Extinction rate of a population with double branching and pair reproduction

Each site of an infinite chain is empty (0) or holds a particle (1). Strings of adjacent sites change as follows:
1 → 0 at rate 1
010 → 111 at rate 0.5
110 → 111 and 011 → 111 at rate 0.25 each
Bound the gap α above the empty state: the supremum of the rates at which the mean particle number decays exponentially from every finite start.

Bounds are rounded outwards (lower ones down, upper ones up). The percentage width comes from the printed bounds.

Let [w] count the occurrences of a pattern w, with * for any site, and let a prime denote the expected rate of change. Empty sites can be eliminated, as in [10] = [1] − [11]. Then
[1]′ = −1.5[11] + 0.5[111]
[11]′ = [1] − 3.5[11] + [1*1] − 0.5[111] − 0.25[1*11] − 0.25[11*1] + 0.5[1111]
[1*1]′ = 0.5[1] − 0.5[11] − 2[1*1] + [1**1] − 0.5[1*11] − 0.5[11*1] − 0.25[1**11] + 0.25[1*111] − 0.25[11**1] + 0.25[111*1]
[111]′ = 0.5[1] − 0.5[11] + [1*1] − 4[111] + 0.25[1*11] + 0.25[11*1] − 0.5[1111] − 0.5[11*11] + 0.5[11111]

Lower bounds. These equations need not close. It is enough to find a combination F, at least a multiple of the particle number, with F′ ≤ −γF in every finite configuration; then α ≥ γ.
- F = [1] has F′ = −1.5[11] + 0.5[111]. On the configurations 1, 11, 101, 111, 1001, 1011, 1101, 1111, −F′/F is 0, 0.75, 0, 0.83, 0, 0.50, 0.50, 0.88. In general −F′ = [11] + 0.5[011] ≥ 0, which does not show decay.
- F = 50[1] − 19[11] = 31[1] + 19[01] has F′ = −19[1] − 8.5[11] − 19[1*1] + 34.5[111] + 4.75[1*11] + 4.75[11*1] − 9.5[1111]. On the configurations 1, 11, 101, 111, 1001, 1011, 1101, 1111, −F′/F is 0.38, 0.57, 0.57, 0.52, 0.38, 0.61, 0.61, 0.49. In general −F′ − 0.38F = 0.22[11] + 10.75[011] + 14.25[101] + 4.75[0011] + 4.75[0101] ≥ 0, so α ≥ 0.38.
- F = 50[1] − 25[11] − 5[1*1] + 8[111] = 28[1] + 14[01] + 5[001] + 3[010] has F′ = −23.5[1] + 11[11] − 7[1*1] + 5.5[111] − 5[1**1] + 10.75[1*11] + 10.75[11*1] − 16.5[1111] + 1.25[1**11] − 1.25[1*111] + 1.25[11**1] − 4[11*11] − 1.25[111*1] + 4[11111]. On the configurations 1, 11, 101, 111, 1001, 1011, 1101, 1111, −F′/F is 0.47, 0.48, 0.57, 0.49, 0.52, 0.51, 0.51, 0.49. In general −F′ − 0.47F = 0.1[11] + 0.74[111] + 4.25[0101] + 3.15[1001] + 3.6[1010] + 0.65[00011] + 1.25[01001] + 1.5[01010] + 0.6[10010] ≥ 0, so α ≥ 0.47.

Upper bounds. Ending the process once its particles span more than 3 sites only speeds the decay. The shapes 1, 11, 101, 111 then have the generator G = [[−1.5,0,0,0.5], [2,−2.5,0,0.5], [2,0,−3,0], [0,2,1,−3.5]]. The vector f = (19, 30, 17, 28) has −Gf = (14.5, 23, 13, 21) ≤ 0.767f, so α ≤ 0.767. Widths 2, 4, 6, 9, 12 with f optimized give 1.50, 0.589, 0.509, 0.4922, 0.49078 (the last in 4 s).

An F with F′ ≥ −γF likewise gives α ≤ γ. Linear programs over the patterns up to each length, verified in integers, give:
length | α ≥ | α ≤ | seconds
1 | none | 1.00 | 0.2
2 | 0.381 | 0.698 | 0.2
3 | 0.475 | 0.557 | 0.2
4 | 0.4886 | 0.515 | 0.2
5 | 0.49048 | 0.5001 | 0.3
6 | 0.49062 | 0.4947 | 0.7
8 | 0.49064 | 0.49137 | 13

So 0.49064 ≤ α ≤ 0.49078, a width of 0.029% of the upper bound. Of the lengths tried, 2 is the first to prove exponential extinction.